A relativistic kinetic energy with a linear potential in three dimensions

(a) A particle in three dimensions has H = √(p² + M²) + V with M = 1 and V = 2r (ħ = c = 1). Enclose its lowest energy E₀ with angular momentum ℓ = 2.
(b) As in (a), with ℓ = 3.

Bounds are rounded outwards (lower ones down, upper ones up), and Kato's constant is rounded down. Gaps and percentages come from the rounded numbers as printed.

(a) Writing ψ = r²Yf(r), with Y a spherical harmonic, makes f a radial function in 7 dimensions, on which |p| acts as it does there. As e^(−t|p|) preserves positivity, Barta's |p| ≥ (|p|φ)/φ holds for φ > 0. On the Poisson kernel b(b² + r²)^(−4), and on its integral over b, |p| acts as −∂/∂b. By Cauchy–Schwarz, √(p² + M²) ≥ k|p| + M√(1 − k²) for 0 ≤ k ≤ 1.

Kato's inequality has the constant 8/π > 5/2 here, so |p| ≥ (5/2)/r. With k = 12/13 and U = V + (12/13)((5/2)/r),
  r(U − 17/4) = 2r² − 17r/4 + 30/13 = 2(r − 17/16)² + 83/1664 ≥ 0
so E₀ ≥ 17/4 + 5/13 = 241/52 > 4.634.

φ = (49/36 + r²)^(−3) gives |p| ≥ 7/(49/36 + r²). With k = 12/13 and U = V + (12/13)(7/(49/36 + r²)),
  (36r² + 49)(U − 47/10) = 72r³ − 846r²/5 + 98r + 301/130 = 72r(r − 6/5)² + (18/5)(r − 71/90)² + 1096/14625 ≥ 0
so E₀ ≥ 47/10 + 5/13 = 661/130 > 5.084.

φ = (16/9 + r²)^(−4) gives |p| ≥ (28/3 − 3r²/4)/(16/9 + r²). With k = 12/13 and U = V + (12/13)((28/3 − 3r²/4)/(16/9 + r²)),
  (9r² + 16)(U − 71/15) = 18r³ − 3174r²/65 + 32r + 352/195 = 18r(r − 7/5)² + (102/65)(r − 533/510)² + 5037/55250 ≥ 0
so E₀ ≥ 71/15 + 5/13 = 998/195 > 5.117.

Upper bound. The state f = e^(−a²r²/2) has ⟨H⟩ ≤ √(7a²/2 + 1) + 32/(5√π·a), by concavity of the root. That is least near a = 1.44, and a = 3/2 gives E₀ ≤ √142/4 + 64/(15√π) < 5.387.

So 5.117 ≤ E₀ ≤ 5.387, a gap of 6.3% of the height above M + min V (4.28). Numerically (uncertified) E₀ ≈ 5.2823. On the same scale the lower bounds 4.634, 5.084 and 5.117 miss it by 15%, 4.6% and 3.9%, and the upper by 2.4%.

(b) Writing ψ = r³Yf(r), with Y a spherical harmonic, makes f a radial function in 9 dimensions, on which |p| acts as it does there. On the Poisson kernel b(b² + r²)^(−5), and on its integral over b, |p| acts as −∂/∂b.

Kato's inequality has the constant 9π/8 > 7/2 here, so |p| ≥ (7/2)/r. With k = 12/13 and U = V + (12/13)((7/2)/r),
  r(U − 76/15) = 2r² − 76r/15 + 42/13 = 2(r − 19/15)² + 64/2925 ≥ 0
so E₀ ≥ 76/15 + 5/13 = 1063/195 > 5.451.

φ = (121/64 + r²)^(−4) gives |p| ≥ 11/(121/64 + r²). With k = 24/25 and U = V + (24/25)(11/(121/64 + r²)),
  (64r² + 121)(U − 277/50) = 128r³ − 8864r²/25 + 242r + 11/2 = 128r(r − 7/5)² + (96/25)(r − 37/32)² + 293/800 ≥ 0
so E₀ ≥ 277/50 + 7/25 = 291/50 = 5.82.

φ = (961/400 + r²)^(−5) gives |p| ≥ (279/20 − 20r²/31)/(961/400 + r²). With k = 24/25 and U = V + (24/25)((279/20 − 20r²/31)/(961/400 + r²)),
  (400r² + 961)(U − 864/155) = 800r³ − 76800r²/31 + 1922r = 800r(r − 31/20)² + 80r²/31 ≥ 0
so E₀ ≥ 864/155 + 7/25 = 4537/775 > 5.854.

Upper bound. The state f = e^(−a²r²/2) has ⟨H⟩ ≤ √(9a²/2 + 1) + 256/(35√π·a), by concavity of the root. That is least near a = 1.43, and a = 3/2 gives E₀ ≤ √178/4 + 512/(105√π) < 6.087.

So 5.854 ≤ E₀ ≤ 6.087, a gap of 4.7% of the height above M + min V (4.99). Numerically (uncertified) E₀ ≈ 5.9878. On the same scale the lower bounds 5.451, 5.820 and 5.854 miss it by 11%, 3.4% and 2.7%, and the upper by 2.0%.